A strict-correlation bound on the ground state of four electrons hopping on 10 sites in a row

A finite lattice model has four spin-polarized electrons, at most one per site. The sites are at A 0, B 1, C 2, D 3, E 4, F 5, G 6, H 7, J 8, K 9. The Coulomb pair energy 60/r is rounded to w = 60, 30, 20, 15, 12, 10, 9, 8, 7 at distances r = 1, 2, 3, 4, 5, 6, 7, 8, 9. A uniform field, adding 12 per unit of the first coordinate, gives the rounded site energies v = A 0, B 12, C 24, D 36, E 48, F 60, G 72, H 84, J 96, K 108. With n_i counting the particles on site i, the Hamiltonian is Ĥ = T + Σ v_i n_i + W, where W is the total repulsion and T hops with amplitude −t = −15 along the bonds AB, BC, CD, DE, EF, FG, GH, HJ, JK. E₀ is its lowest eigenvalue.

Bounds are rounded outwards (lower ones down, upper ones up). Gaps come from the printed numbers.

The pair energies are
   B  C  D  E  F  G  H  J  K
A 60 30 20 15 12 10  9  8  7
B    60 30 20 15 12 10  9  8
C       60 30 20 15 12 10  9
D          60 30 20 15 12 10
E             60 30 20 15 12
F                60 30 20 15
G                   60 30 20
H                      60 30
J                         60

Upper bounds. Without hopping, a best configuration (list of occupied sites) is ABDG, with repulsion 60 + 20 + 10 + 30 + 12 + 20 = 152 and site energy 120, so E₀ ≤ 272. A trial vector from diagonalizing 210 states gives E₀ ≤ 213.99, with ⟨n⟩ = A 0.95, B 0.35, C 0.62, D 0.24, E 0.54, F 0.29, G 0.20, H 0.41, J 0.32, K 0.08. Gaps are relative to the 58.01 that hopping gains.

Lower bounds. For any potential u, Ĥ = (T + Σ (v_i + u_i) n_i) + (W − Σ u_i n_i). The first part describes free fermions, and is at least the sum of its lowest filled levels, which are rounded down here. The second is classical, and is at least its minimum over the 210 configurations.
1. Take u = 0. The filled levels sum to −12.75 + 7.44 + 22.77 + 35.79 = 53.25. The classical minimum is 87, at ADGK. So E₀ ≥ 140.25 (gap 127%).
2. Take u = −v, which leaves bare hopping. The filled levels sum to −28.79 − 25.24 − 19.65 − 12.47 = −86.15. The classical minimum is 152 + 120 = 272, at ABDG (tied with ACEH). So E₀ ≥ 185.85 (gap 49%).
3. Take the mean field of the trial occupations, Σ_{j≠i} w_ij ⟨n_j⟩, rounded and shifted: u = (1, 63, 34, 59, 28, 37, 33, 12, 5, 0). The filled levels sum to −2.08 + 45.83 + 62.74 + 75.14 = 181.63. The classical minimum is 100 − 155 = −55, at BDGK. So E₀ ≥ 126.63 (gap 151%).
4. Maximize over u, which is Kohn–Sham theory with the strictly correlated functional, and round: u = (55, 71, 55, 55, 48, 40, 29, 16, 8, 0). The filled levels sum to 46.85 + 62.81 + 73.26 + 79.82 = 262.74. The classical minimum is 152 − 210 = −58, at ABDG (tied with ACEH, ACEJ, ACFJ, BDFJ and BDFK). So E₀ ≥ 204.74 (gap 16%).

Before u is rounded, mixtures of the free ground states and of the classical minima share one density, A 0.91, B 0.37, C 0.63, D 0.37, E 0.43, F 0.29, G 0.28, H 0.40, J 0.26, K 0.07 (uncertified; rounding makes them total 4.01). The determinant of the filled levels is itself a trial state, with energy at most 217.6. The gap of 9.25 has two sources: the trial vector lies 2.45 above step 4's sum of levels and 6.80 above its classical minimum. Eight of the vector's likeliest configurations are
configuration | repulsion W | Σu | W − Σu above its minimum | probability
ACEH | 30 + 15 + 9 + 30 + 12 + 20 = 116 | 174 | 0 | 0.140
ACEJ | 30 + 15 + 8 + 30 + 10 + 15 = 108 | 166 | 0 | 0.098
ACFJ | 30 + 12 + 8 + 20 + 10 + 20 = 100 | 158 | 0 | 0.067
ABEH | 60 + 15 + 9 + 20 + 10 + 20 = 134 | 190 | 2 | 0.065
ACFH | 30 + 12 + 9 + 20 + 12 + 30 = 113 | 166 | 5 | 0.064
ACEG | 30 + 15 + 10 + 30 + 15 + 30 = 130 | 187 | 1 | 0.063
ABEJ | 60 + 15 + 8 + 20 + 9 + 15 = 127 | 182 | 3 | 0.041
ABDH | 60 + 20 + 9 + 30 + 10 + 15 = 144 | 197 | 5 | 0.034

Changing the hopping, with u optimized anew and each gap relative to that hopping's gain:
t | E₀ ≥, with u = 0 | E₀ ≥, best u | E₀ ≤ | gap
1 | 158.9 | 268.42 | 270.97 | 248%
3 | 158.2 | 260.29 | 265.34 | 76%
10 | 150.6 | 228.80 | 236.94 | 23%
15 | 140.2 | 204.74 | 213.99 | 16%
30 | 87.4 | 127.92 | 139.41 | 8.7%
100 | −284.1 | −260.65 | −244.81 | 3.1%